Coupled CH₃ tops in 1,2-dimethylimidazole

In 1,2-dimethylimidazole (SMILES Cc1nccn1C), top 1 is a CH₃ on N and top 2 a CH₃ on C. Let φᵢ be top i's angle from the potential's minimum, right-handed about the bond that points out to it. With pᵢ = −i∂/∂φᵢ, yᵢ = 1 − cos 3φᵢ and sᵢ = sin 3φᵢ, the model on the torus is, in cm⁻¹,

H = 5.38p₁² + 5.4p₂² + 0.1p₁p₂ + 24y₁ + 176y₂ + 36y₁y₂ − 14s₁s₂.

The potential was fitted to MP2/def2-TZVP energies of relaxed structures (rms error 9 cm⁻¹), and the kinetic terms come from the moments of inertia; the rounded numbers define H. Each pᵢ is conserved modulo 3. Let E(σ₁,σ₂) be the lowest level with pᵢ ≡ σᵢ, and bound E(0,0), E(1,0), E(0,1), E(1,1) and E(1,−1) well enough to order them. All claims are about this model, not about experiment.

Bounds, including derived ones and the separated tops' levels, are rounded outwards (lower ones down, upper ones up), unless marked ≈. The percentage comes from the printed numbers.

First separate the tops, using 0.1p₁p₂ ≥ −0.05(p₁² + p₂²), 36y₁y₂ ≥ 0 and −14s₁s₂ ≥ −7(s₁² + s₂²). Then H ≥ h₁ + h₂, with h₁ = 5.33p₁² + 24y₁ − 7s₁² and h₂ = 5.35p₂² + 176y₂ − 7s₂². Plane waves with a bounded tail give their two lowest levels from below: h₁ has 15.252 and 65.736 for σ = 0, and 18.186 and 46.181 for σ = ±1; h₂ has 59.948 and 174.356 for σ = 0, and 59.968 and 173.752 for σ = ±1. The sum of the two tops' lowest levels bounds a sector's lowest level. The smaller sum with one top excited, β, bounds its next level.

sector | separable bound | β
(0,0) | 75.2 | 125.684
(1,0) | 78.134 | 106.129
(0,1) | 75.22 | 125.704
(1,1) | 78.154 | 106.149
(1,−1) | 78.154 | 106.149

Against the upper bound E(0,0) ≤ 84.1365533 found below, this is 8.94 too low (11% of E(0,0), in 400 ms), whereas the product state closest to the last Ritz vector below gives E(0,0) ≤ 84.35, 0.21 higher. Switching on one coupling at a time (uncertified), 0.1p₁p₂ moves the level by −0.00027 and leaves a slack of 0.32; 36y₁y₂ moves the level by 3.5 and leaves a slack of 3.5; −14s₁s₂ moves the level by −0.14 and leaves a slack of 5.1.

In waves with pᵢ = σᵢ + 3kᵢ, the diagonal is the kinetic energy plus 236, and the elements for a step in (p₁, p₂) are −30 for ±(3, 0), −106 for ±(0, 3), 12.5 for ±(3, 3) and 5.5 for ±(3, −3). Keep |kᵢ| ≤ M. The Ritz vector's mean and variance, evaluated exactly, go into Temple's inequality with β. In the table it first beats the separable bound at M = 3, where it is 84.1518 − 13.560/(125.684 − 84.1518) ≈ 83.825 for E(0,0). Differences between sectors are taken before the levels' bounds are rounded.

M | E(0,0) | E(1,0) − E(0,0) | E(0,1) − E(0,0) | E(1,1) − E(1,−1) | time
1 | [−46, 98] | [−659, 146] | [−165, 147] | [−1283, 1276] | 10 ms
2 | [75.1, 84.9] | [−18, 12] | [−13, 11] | [−28, 28] | 20 ms
3 | [83.82, 84.16] | [1.64, 2.60] | [−0.58, 0.36] | [−1.2, 1.2] | 40 ms
4 | [84.1324, 84.1367] | [2.261, 2.273] | [0.003, 0.018] | [−0.020, 0.019] | 60 ms
5 | [84.136528, 84.136554] | [2.2687, 2.2688] | [0.01321, 0.01332] | [−0.00016, 0.00012] | 200 ms
6 | [84.1365531, 84.1365533] | [2.2687, 2.2688] | [0.013286, 0.013287] | [−1.273×10⁻⁵, −1.173×10⁻⁵] | 100 ms
7 | [84.1365532, 84.1365533] | [2.2687, 2.2688] | [0.013286, 0.013287] | [−1.2209×10⁻⁵, −1.2206×10⁻⁵] | 200 ms

The sign of E(1,0) − E(0,0) is fixed at M = 3, the sign of E(0,1) − E(0,0) is fixed at M = 4 and the sign of E(1,1) − E(1,−1) is fixed at M = 6. The last row's bounds also put E(1,0) − E(0,1) in [2.2554, 2.2555] and E(1,1) − E(1,0) in [0.014066, 0.014067], so the order in 1,2-dimethylimidazole is E(0,0) < E(0,1) < E(1,0) < E(1,1) < E(1,−1). The splitting E(1,0) − E(0,0) is 68.013 to 68.017 GHz. For independent tops the splittings would add; here the mean of E(1,±1) departs from that by an amount in [0.000785, 0.000786]. Alone, and uncertified, 0.1p₁p₂ would make E(1,1) − E(1,−1) equal to 0.00018, and −14s₁s₂ to 2.2×10⁻⁷.

Gaps and ratios use the printed bounds unless stated. Intermediate decimals and uncertified values are each rounded from full precision. The conclusions use the row M = 7.